Three different atoms in a one-dimensional trap

Atoms A, B and C of masses 3, 1 and 2 move on a continuous line, each in a harmonic trap with ħ = ω = 1. Pairs repel by gδ(x − x′), with g(AB) = 10, g(AC) = 3 and g(BC) = 5. E is the lowest level of even parity of the internal motion, without the centre of mass's ½.

Bounds are rounded outwards (lower ones down, upper ones up). Gaps come from the printed numbers.

In mass-scaled coordinates this is a plane oscillator, where a pair of reduced mass μ makes a δ line of strength γ = g√μ: 10√(3/4) = 8.6603 for AB, 3√(6/5) = 3.2863 for AC and 5√(2/3) = 4.0825 for BC. Each ordering fills a wedge of angle φ, with cos²φ = (3/4) × (6/5)/3² = 1/10 (71.57°) for BAC, cos²φ = (3/4) × (2/3)/1² = 1/2 (45.00°) for ABC and cos²φ = (6/5) × (2/3)/2² = 1/5 (63.43°) for ACB. Free levels are 1, 3, 3, 3, 5, 5, 5, 5, …, and hard cores on all three pairs give 1 + 180°/71.57° in BAC, so 1 ≤ E ≤ 3.516.

In the free state with (0, 0) quanta along and across AB, √π V = 8.6603 + 3.2863 + 4.0825 ≈ 16.029, so first order estimates 1 + 16.029/√π = 10.043, beyond even the hard-core value.

Weinstein weakens each line by letting it act on only n Hermite modes. With G their free resolvent, each negative eigenvalue of 1/γ + G(ε) is a level lifted above ε. Take ε = 2.37 and the mode exp(−x²/2), which leaves 1.87 for the motion across. On one line G = Γ(−0.685)/2Γ(−0.185) = 0.3344. Between lines √π G = Σⱼ C(2j, j) 4⁻ʲ cos²ʲφ/(2j + 1 − ε):
AB and AC: −1/1.37 + (1/20)/0.63 + (3/800)/2.63 + (1/3200)/4.63 + 2.73×10⁻⁵/6.63 + …, so the whole series gives G = −0.3662
AB and BC: −1/1.37 + (1/4)/0.63 + (3/32)/2.63 + (5/128)/4.63 + (35/2048)/6.63 + …, so G = −0.1608
AC and BC: −1/1.37 + (1/10)/0.63 + (3/200)/2.63 + (1/400)/4.63 + (7/16000)/6.63 + …, so G = −0.3187.
On AB, AC and BC, 1/γ + G = [[0.1155 + 0.3344, −0.3662, −0.1608], [−0.3662, 0.3043 + 0.3344, −0.3187], [−0.1608, −0.3187, 0.2449 + 0.3344]], with eigenvalues −0.016, 0.682 and 1.00. Of one free level under 2.37, none can stay, so E ≥ 2.37. At 2.42, [[0.505, −0.348, −0.127], [−0.348, 0.694, −0.296], [−0.127, −0.296, 0.635]] lifts zero of one, too few.

Rayleigh–Ritz with polynomials in each wedge's polar coordinates gives upper bounds. Gaps are relative to the shift from 1, about 2.08.
n | trial functions | lower | upper | gap | time
1 | 7 | 2.37 | 3.43 | 51% | 60 ms
2 | 19 | 3.041 | 3.089 | 2.3% | 70 ms
4 | 61 | 3.0784 | 3.0831 | 0.23% | 90 ms
8 | 127 | 3.08213 | 3.08309 | 0.046% | 0.14 s
16 | 271 | 3.08283 | 3.08308 | 0.012% | 0.26 s
32 | 433 | 3.083008 | 3.083080 | 0.0035% | 0.68 s
So 3.083008 ≤ E ≤ 3.083080. Eight modes give 2.284 without AB (whose trial ⟨V⟩ is 0.074), 2.204 without AC (whose trial ⟨V⟩ is 0.297) and 2.442 without BC (whose trial ⟨V⟩ is 0.078).

The same methods enclose the other low levels of this symmetry.
level | free | bounds (lower at n = 8) | all cores hard
second | 3 | [3.551701, 3.551730] | 1 + 180°/63.43° ≈ 3.838 in ACB
third | 3 | [4.538362, 4.538399] | 1 + 180°/45.00° ≈ 5.000 in ABC
fourth | 3 | [4.9831, 4.9869] | 3 + 180°/71.57° ≈ 5.515 in BAC
fifth | 5 | [5.523076, 5.523146] | 3 + 180°/63.43° ≈ 5.838 in ACB
sixth | 5 | [5.623508, 5.623535] | 1 + 360°/71.57° ≈ 6.030 in BAC

Scaling all couplings:
g(AB), g(AC), g(BC) | lower at n = 16 | upper
1, 0.3, 0.5 | 1.686367 | 1.686465
5, 1.5, 2.5 | 2.70200 | 2.70240
20, 6, 10 | 3.31588 | 3.31599
100, 30, 50 | 3.481834 | 3.481857